Contact forces on a line: energy bounds for AAABC with masses 2 : 2 : 1

Particles on a continuous line, at zero total momentum, have H = Σpᵢ²/2mᵢ − Σgᵢⱼ δ(xᵢ − xⱼ), with ħ = 1, masses m_A = 2, m_B = 2 and m_C = 1, and couplings g_AA = −1, g_AB = 1, g_AC = 4 and g_BC = 2. Like particles are bosons. Bound the bottom E of the spectrum of AAABC, and test its stability.

Bounds given as decimals are rounded outwards (lower ones down, upper ones up), and decimal values of ε down. Percentages come from the printed numbers.

Pairs. If the kinetic energy is shared out as Σaᵢⱼpᵢⱼ², with pᵢⱼ conjugate to xᵢ − xⱼ, each attractive pair contributes at least −g²/4a. With μ the reduced mass, the naive a = 1/(8μ) drops the pairs' overall motion, and Hall and Post's a = (mᵢ + mⱼ)/(2μΣm) does not. Their optimized version also mixes spectators' momenta into each pᵢⱼ (particles are numbered alphabetically). Percentages are gaps to the best upper bound, relative to its size.
The attractive pairs AB, AC and BC get a = (1/8, 3/16, 3/16) and E ≥ 3 × (−2) + 3 × (−64/3) − 16/3 = −226/3 (268%), or a = (2/9, 1/4, 1/4) and E ≥ 3 × (−9/8) + 3 × (−16) − 4 = −443/8 (170%). With p₁₄ = (p₁ − p₄)/2 + (13/202)p₅, p₁₅ = (p₁ − p₅)/2 − (21/160)(p₂ + p₃) − (1/20)p₄ and p₄₅ = (p₄ − p₅)/2 − (7/62)(p₁ + p₂ + p₃), the shares can be a = (0.1503, 0.5329, 0.2825), rounded down, and E ≥ −31.05 (52%).

Orderings. Cut space into the orderings of the particles, and split each contact's g into shares y and y′ for the two orderings that meet there. In one ordering, give the particles numbers u that step up by y from left to right. Completing the squares |∂ᵢΨ + 2mᵢuᵢΨ|², with Σmu shifted to 0, absorbs those shares and leaves the energy ε = −2[Σmu² − (Σmu)²/Σm], so E ≥ min ε. One choice is y = g/2. Another is Barta's, 2mᵢuᵢ = −∂ᵢ ln ψ for ψ = exp(−Σκᵢⱼ|xᵢ − xⱼ|) with κ = μg, and then ε is ψ's local energy. Mirror images are counted together.
Here κ = −1 (AA), 1 (AB), 8/3 (AC) and 4/3 (BC).
ordering | ε for y = g/2 | 2mu from ψ | its ε
AAABC | −34/9 | −5/3, −11/3, −17/3, 5/3, 28/3 | −169/3
AAACB | −199/9 | −5/3, −11/3, −17/3, 20/3, 13/3 | −39
AABAC | −118/9 | −5/3, −11/3, −1/3, −11/3, 28/3 | −51
AABCA | −31 | −5/3, −11/3, −1/3, 4, 5/3 | −115/9
AACAB | −586/9 | −5/3, −11/3, 4/3, −1/3, 13/3 | −29/3
AACBA | −334/9 | −5/3, −11/3, 4/3, 7/3, 5/3 | −7
ABAAC | −82/9 | −5/3, −7/3, −5/3, −11/3, 28/3 | −149/3
ABACA | −595/9 | −5/3, −7/3, −5/3, 4, 5/3 | −103/9
ACAAB | −415/9 | −5/3, −4, 5/3, −1/3, 13/3 | −127/9
BAAAC | −6 | −13/3, 1/3, −5/3, −11/3, 28/3 | −157/3
Halving is limited by ABACA, where u = (0, 1/2, 1, 3, 5) and E ≥ −2[123/2 − 16²/9] = −595/9 (223%). Barta's choice is limited by AAABC, and gives E ≥ −169/3 (175%).

Best shares. Maximizing min ε, with y + y′ ≥ g at each contact, is a convex problem, whose solution is rounded here. The last column compares its multipliers with the orderings' probabilities in the best one-term trial state, each rounded so that they add up to 1.
ordering | y | ε | probability
AAABC | −0.5, −0.5, 1.18, 2.84 | −23.34 | 0.080 / 0.047
AAACB | −0.5, −0.5, 3.32, −0.84 | −23.38 | 0.097 / 0.072
AABAC | −0.5, 0.62, −0.18, 3.51 | −23.41 | 0.106 / 0.067
AABCA | −0.5, 0.83, 1.62, 0.49 | −23.50 | 0.098 / 0.129
AACAB | −0.5, 1.65, 0.68, 0.56 | −23.50 | 0.096 / 0.117
AACBA | −0.5, 1.99, 0.38, 0.44 | −23.37 | 0.103 / 0.148
ABAAC | 0.16, 0.38, −0.5, 3.72 | −23.45 | 0.113 / 0.080
ABACA | 0.26, 0.17, 2.01, 0.28 | −23.46 | 0.106 / 0.154
ACAAB | 0.14, 2.35, −0.5, 0.74 | −23.39 | 0.098 / 0.122
BAAAC | 0.84, −0.5, −0.5, 3.86 | −23.45 | 0.103 / 0.064
So E ≥ −23.50, and with six decimals in y, E ≥ −23.43 (14%, 0.1 s).

Upper bounds. The state exp(−Σ c × gap between neighbours) is continuous if each rate c depends only on the two groups that the gap separates, and an ordering then has weight Π1/c, as does its mirror image.
Barta's ψ has c = 5/3 (A|AABC), 13/3 (B|AAAC), 28/3 (C|AAAB), 16/3 (AA|ABC), 4 (AB|AAC), 17/3 (AC|AAB) and 11 (BC|AAA), and the weighted mean of its ε gives E ≤ −15.89. Rates (3.8, 4.8, 7.3, 7.3, 6.1, 7, 10) give −20.00, and a sum of six such terms gives −20.49 (4.2 s).

Result. The same method bounds the fragments, whose energies are the break-up thresholds. For the whole cluster, −23.43 ≤ E ≤ −20.49. The thresholds obey E(AAAC) ≥ −16.59, E(AABC) ≥ −16.42, E(AAC) + E(AB) ≥ −11.59 and E(ABC) + E(AA) ≥ −8.83, and the rest are no lower than the last, so AAABC is stable by at least 3.9.